Bounds on the addition energy of an 11-site piece of the triangular lattice in the extended Hubbard model

The sites, with one orbital each, lie on a triangular grid:

 1   2   3
   4       5       6
 7   8       9  10  11

The 13 nearest-neighbour bonds are 1–2–3, 7–8, 9–10–11, 1–4, 2–4, 3–5, 4–7, 4–8, 5–9, 6–10 and 6–11. The Hamiltonian is H = −t Σ hᵢⱼ + U Σ nᵢ↑nᵢ↓ + V Σ (nᵢ − 1)(nⱼ − 1), where hᵢⱼ = Σσ (c†ᵢσ cⱼσ + h.c.) hops along a bond. Here t = 1, U = 8 and V = 3 on the bonds, so energies are in units of t.

E(N) is the lowest energy of this finite lattice model with N electrons and any spin. We bound Δ = E(13) + E(11) − 2E(12).

Bounds are rounded outwards (lower ones down, upper ones up). Differences and percentages come from the printed numbers.

The one-electron levels are −2.6449, −2.2277, −1.5289, −1, −0.2173, 0.7283, 1 (twice), 1.3635, 1.6094 and 1.9177, so 12 free electrons close a shell below a gap of 0.2717. The interaction alone is least for occupations such as 11111111111, 21111111111 and 21211111111, with 11, 12 and 13 electrons.

energy | N = 11 | N = 12 | N = 13 | second difference
free electrons | −14.5093 | −13.7810 | −12.7810 | 0.2717
least interaction energy | 0 | 8 | 16 | 0
best determinant found (upper bounds) | −3.902 | 1.978 | 8.439 | 0.581
Lanczos vector (upper bounds) | −5.215 | 0.837 | 7.525 | 0.636

The Lanczos vectors have spins 1/2, 0 and 1/2. To prove Δ > 0, lower bounds on E(11) and E(13) must add up to more than 2×(0.837) = 1.674. For each N we minimize ⟨H⟩ over moments for which ⟨A†B⟩ is a positive semidefinite matrix and ⟨A†(Σnᵢ − N)⟩ = 0, averaging over the four permutations of the sites that preserve H, and verify the dual solution in interval arithmetic. For N = 11 and 13 every multiplet has a member with total Sᶻ = ½, so that is fixed too. Rung 0 draws A and B from 1, cᵢσ, nᵢ, nᵢ↑nᵢ↓, cᵢ↑cᵢ↓ and the spins Sᵢ, and each later rung adds a family, all together with adjoints, spin-rotated images and i ↔ j.

rung | added | most moments | seconds | E(11) ≥ | E(12) ≥ | E(13) ≥ | Δ ≥ | Δ ≤
0 | – | 515 | 0.6 | −13.989 | −7.349 | 0.878 | −14.785 | 17.008
1 | nᵢ↓cᵢ↑ on the 11 sites | 739 | 1 | −9.031 | −3.983 | 2.911 | −7.794 | 10.276
2 | Sᶻᵢcⱼ↑ + S⁻ᵢcⱼ↓ on the 13 bonds | 1696 | 5.1 | −7.975 | −2.847 | 3.776 | −5.873 | 8.004
3 | nᵢcⱼ↑ on the 13 bonds | 3158 | 26 | −5.942 | −0.512 | 6.384 | −1.232 | 3.334

No rung decides the sign of Δ, which the trial states put at 0.636. The last brackets on the three energies are 0.727, 1.349 and 1.141 wide, which makes that on Δ 4.566 wide, or 718% of the trial states' |Δ|.

Rung 2 gives these bounds when it is told less about the sector.

rung 2 with | E(11) ≥ | E(12) ≥ | E(13) ≥ | Δ ≥ | Δ ≤
no condition on Sᶻ | −7.999 | −2.847 | 3.768 | −5.905 | 8.004
only ⟨Σnᵢ⟩ = N | −8.065 | −2.915 | 3.688 | −6.051 | 8.140

These are some of the last rung's uncertified moments, with the symmetry-averaged trial states' in brackets.

moment | N = 11 | N = 12 | N = 13
⟨n₁⟩ | 1.003 (0.993) | 1.132 (1.252) | 1.249 (1.284)
⟨n₂⟩ | 1.006 (1.036) | 1.092 (1.165) | 1.170 (1.183)
⟨n₃⟩ | 1.018 (1.014) | 1.125 (1.110) | 1.202 (1.137)
⟨n₄⟩ | 0.968 (1.004) | 1.008 (0.932) | 0.980 (0.931)
⟨n₅⟩ | 1.002 (1.009) | 1.084 (1.074) | 1.165 (1.094)
⟨n₆⟩ | 0.994 (0.975) | 1.079 (0.978) | 1.204 (1.259)
⟨n₇⟩ | 0.997 (0.974) | 1.107 (1.212) | 1.240 (1.248)
Σ⟨nᵢ↑nᵢ↓⟩ | 0.889 (0.807) | 1.724 (1.770) | 2.605 (2.669)

Around other electron numbers, rung 2 gives:

N | E(N) ≥ | E(N) ≤ | Δ ≥ | trial Δ | Δ ≤
8 | −13.847 | −10.302 | – | – | –
9 | −13.321 | −9.719 | −5.900 | 1.198 | 8.402
10 | −11.491 | −7.938 | −5.420 | 0.942 | 8.048
11 | −7.975 | −5.215 | −3.908 | 3.329 | 8.849
12 | −2.847 | 0.837 | −5.873 | 0.636 | 8.004
13 | 3.776 | 7.525 | −6.003 | 1.384 | 8.882
14 | 11.894 | 15.597 | −5.969 | 1.149 | 8.555
15 | 21.449 | 24.818 | −5.672 | 1.045 | 7.783
16 | 32.070 | 35.084 | – | – | –